How small can U⁶²⁺ be?

U⁶²⁺ (zinc-like uranium) has 30 electrons and a fixed nucleus, with H = Σᵢ(−½∇ᵢ² − 92/rᵢ) + W (continuum, nonrelativistic, atomic units), where W sums 1/rᵢⱼ over 435 pairs. What do bounds on energies prove about ⟨Σrᵢ⟩, ⟨Σrᵢ²⟩ and ⟨Σ1/rᵢ²⟩ in an exact ground state, of energy E?

Bounds are rounded outwards (lower ones down, upper ones up), as are the two percentages that pin ⟨Σ1/rᵢ²⟩. The gap and percentages come from the printed numbers.

The Hartree–Fock determinant [Ar] 3d¹⁰ 4s² ¹S gives E ≤ −22407. So for an observable A and any number t, a lower bound L on H + tA gives, in the ground state, t⟨A⟩ ≥ L − E ≥ L + 22407. Smearing the 30 electrons to Gaussians of width s lowers their repulsion, and their difference from a screening charge (charges q shaped like exp(−r²/a²)) has a positive Coulomb energy. Dropping that square gives Onsager's inequality W ≥ Σᵢu(rᵢ) − D, with u(r) = maxₛ[Σq erf(r/√(a² + s²))/r − 1/(√(2π)s)] and D = ΣΣqq′/√(π(a² + a′²)). That leaves independent electrons, whose lowest levels we add up. At t = 0, (q, a) = (1.7, 0.016), (5.3, 0.044), (16, 0.11), (7, 0.22) gives D ≤ 3406.24 (the unrounded sum of self-energies near 72.1, 255, 928, 88.9 and cross terms near 217, 276, 60.9, 808, 187, 514). At a few radii, with one term for each Gaussian and the smeared electron's self-energy last, adding the terms as rounded:

r | best s | u(r) | screened charge 92 − ru
0.01 | 0.011 | 91 + 130 + 163 + 36 − 36 = 384 | 88.2
0.02 | 0.014 | 69 + 122 + 161 + 36 − 28 = 360 | 84.8
0.05 | 0.023 | 33.6 + 89.6 + 150.7 + 35.1 − 17.3 = 291.7 | 77.4
0.1 | 0.037 | 17.0 + 52.3 + 124.3 + 33.2 − 10.8 = 216.0 | 70.4
0.2 | 0.071 | 8.5 + 26.5 + 77.5 + 27.3 − 5.6 = 134.2 | 65.2
0.5 | 0.21 | 3.40 + 10.59 + 31.91 + 13.72 − 1.90 = 57.72 | 63.1

Lower bounds on the filled levels of −½∇² − 92/r + u are 1s² −3864.60, 2s² −790.23, 2p⁶ −771.74, 3s² −296.14, 3p⁶ −287.28, 3d¹⁰ −270.71, 4s² −152.25, so E ≥ −19267.66 − 3406.24 ≥ −22674. That gap, 267 or 1.2% of the upper bound's size, gets divided by t, so t can't be small, while a large t distorts the atom.

The virial theorem puts the kinetic energy at T ≤ 22674. Hardy's inequality gives ⟨Σ1/rᵢ²⟩ ≤ 8T ≤ 181392. Filling oscillator shells, 2 × 1.5 + 6 × 2.5 + 12 × 3.5 + 10 × 4.5 = 105, gives ⟨Σrᵢ²⟩ ≥ 105²/2T ≥ 0.243. Filling hydrogenic ones gives ⟨Σ1/rᵢ⟩ ≤ 2√((2/2 + 8/8 + 18/18 + 2/32)T) ≤ 528, so ⟨Σrᵢ⟩ ≥ 30²/528 ≥ 1.70. Adding tA to the one-electron potential, and refitting the screening, gives, around the best t:

A | t | L | ⟨A⟩
Σ1/rᵢ² | −0.015 | −23389 | ≤ 65467
Σ1/rᵢ² | −0.03 | −24215 | ≤ 60267
Σ1/rᵢ² | −0.07 | −27339 | ≤ 70458
Σ1/rᵢ² | 0.02 | −21852 | ≥ 27750
Σ1/rᵢ² | 0.05 | −20825 | ≥ 31640
Σ1/rᵢ² | 0.1 | −19478 | ≥ 29290
Σrᵢ | 500 | −20908 | ≥ 2.99
Σrᵢ | 1000 | −19309 | ≥ 3.09
Σrᵢ | 2000 | −16337 | ≥ 3.03
Σrᵢ² | 1500 | −21828 | ≥ 0.386
Σrᵢ² | 3000 | −21146 | ≥ 0.420
Σrᵢ² | 7000 | −19591 | ≥ 0.402

With the term 3000r², (q, a) = (1.7, 0.016), (5.5, 0.043), (18.6, 0.11), (4.3, 0.15) gives D ≤ 3895.78 and, per electron, the lower bounds 1s² −3833.82, 2s² −752.44, 2p⁶ −736.55, 3s² −205.01, 3d¹⁰ −203.47, 3p⁶ −203.42, 4f² 3.87, so H + tA ≥ −17249.32 − 3895.78 ≥ −21146. Hence ⟨Σrᵢ²⟩ ≥ (−21146 + 22407)/3000 ≥ 0.420. Compared with t = 0, this filling has 2 more in 4f, with 2 fewer in 4s.

With the term 1000r, (q, a) = (1.5, 0.015), (5.8, 0.042), (20, 0.11), (2.7, 0.17) gives D ≤ 3912.49 and, per electron, the lower bounds 1s² −3815.95, 2s² −700.04, 2p⁶ −690.24, 3d¹⁰ −132.94, 3s² −131.53, 3p⁶ −131.16, 4f² 78.62, so H + tA ≥ −15395.60 − 3912.49 ≥ −19309. Hence ⟨Σrᵢ⟩ ≥ (−19309 + 22407)/1000 ≥ 3.09.

The term −0.03/r² lowers the effective l of s states to √(¼ − 0.06) − ½ = −0.064. Then (q, a) = (1.6, 0.014), (5.5, 0.042), (15.9, 0.11), (6.9, 0.21) gives D ≤ 3470.17 and, per electron, the lower bounds 1s² −4450.25, 2s² −852.23, 2p⁶ −788.08, 3s² −311.14, 3p⁶ −291.19, 3d¹⁰ −272.55, 4s² −157.83, so H + tA ≥ −20744.02 − 3470.17 ≥ −24215. Hence ⟨Σ1/rᵢ²⟩ ≤ (−24215 + 22407)/(−0.03) ≤ 60267.

For comparison, per electron in the determinant's (not canonical) orbitals:

subshell | ⟨1/r²⟩ | ⟨r⟩ | ⟨r²⟩
1s | 16760 | 0.0164 | 0.000361
2s | 1911 | 0.0686 | 0.00550
2p | 638 | 0.0578 | 0.00404
3s | 470 | 0.167 | 0.0316
3p | 157 | 0.158 | 0.0287
3d | 91.3 | 0.137 | 0.0216
4s | 169 | 0.318 | 0.114
sum over all 30 | 44303 | 3.80 | 0.715

So ⟨Σ1/rᵢ²⟩, of which 1s supplies 76%, is pinned between 71% and 137% of the determinant's value. The bound on ⟨Σrᵢ⟩ reaches 81% (from T alone, 45%), and that on ⟨Σrᵢ²⟩, of which 4s supplies 32%, reaches 59% (from T alone, 34%). Neither gets an upper bound, since for t < 0 the energy is unbounded below.